Inner projections for two particles on a 3-sphere, with softened dipolar repulsion

Two spin-½ fermions on the surface of a 3-sphere in ℝ⁴ have H = −½(∇₁² + ∇₂²) + V, with V = 30/(1 + r³) along the chord r, for unit radius. E is the lowest level of symmetry ¹P°, whose states are functions of r times z₁ + z₂.

Bounds are rounded outwards (lower ones down, upper ones up). Gaps come from the printed numbers.

Write the state as f(r) times the free state with orbital momenta 0 and 1. On f, H = 3/2 + K + V, and means ⟨…⟩ have the weight r²(4 − r²)^(3/2) on [0, 2]. Here Krᵏ = ¼k(k + 6) rᵏ − k(k + 1) rᵏ⁻², so Kr² = −6 + 4r² and Kr³ = −12r + (27/4)r³. Its levels are 0, 4, 10, 18, … ⟨Krᵏ⟩ = 0 and ⟨r⟩ = μ = (128/35)/π ≈ 1.164105 give ⟨r²⟩ = 3/2, ⟨r³⟩ = (16/9)μ, ⟨r⁴⟩ = 3, ⟨r⁵⟩ = (128/33)μ, ⟨r⁶⟩ = 7, ⟨r⁷⟩ = (4096/429)μ, ⟨r⁸⟩ = 18 and ⟨r⁹⟩ = (32768/1287)μ.

Schwarz's inequality gives V ≥ |g⟩⟨g|/⟨g²/V⟩ for any g. Choosing g = (K − ε)f makes this weaker repulsion solvable: it lifts as many of K's levels above ε as the quadratic form G = ⟨fg⟩ + ⟨g²/V⟩ has negative directions. Try f = 1, with Kf = 0 and 1/V = (1 + r³)/30:
⟨(1 + r³)f²⟩ = ⟨1 + r³⟩ = 1 + (16/9)μ.
So G ≈ 0.102317ε² − ε, negative from 0 to 9.774. K's next level is 4, so this proves only E − 3/2 ≥ 4.

At ε = 7.981, two levels must be lifted:
f = 1 − 0.303r² − 0.0899r³
g = −6.163 + 1.0788r + 1.206243r² + 0.1106669r³
⟨fg⟩ ≈ −1.696
⟨g²/V⟩ ≈ 0.6794;
f = 1 − 4.44r² + 6.52r³
g = 18.659 − 78.24r + 17.67564r² − 8.02612r³
⟨fg⟩ ≈ ⟨18.659 − 78.24r − 65.17032r² + 461.01616r³ − 588.60464r⁴ + 150.88115r⁵ − 52.330302r⁶⟩ ≈ −666.9442
⟨g²/V⟩ ≈ ⟨11.605276 − 97.325344r + 226.03724r² − 90.57482r³ − 45.046827r⁴ + 216.57945r⁵ − 100.03281r⁶ + 52.278517r⁷ − 9.4577872r⁸ + 2.1472867r⁹⟩ ≈ 666.9315.
G ≈ [[−1.0166, −0.000124], [−0.000124, −0.0127]] is negative definite, so E − 3/2 ≥ 7.981. Bazley's projection on 1, 2, 4, 8 and 16 of K's eigenfunctions gives 4.000, 7.917, 7.988041, 7.988127613 and 7.988127632.

Building f from the first n of 1, r², r³, …, with Rayleigh–Ritz in the same, encloses E − 3/2. Gaps are relative to V's shift of this level, about 7.99.
n | lower | upper | gap | time
2 | 7.91 | 8.31 | 5.0% | 10 ms
3 | 7.981 | 7.996 | 0.19% | 10 ms
4 | 7.98799 | 7.98820 | 0.0026% | 20 ms
6 | 7.9881248 | 7.9881284 | 4.5×10⁻⁵% | 30 ms
8 | 7.988127584 | 7.988127639 | 6.9×10⁻⁷% | 40 ms
So, with Bazley's lower bound, 9.488127632 ≤ E ≤ 9.488127639.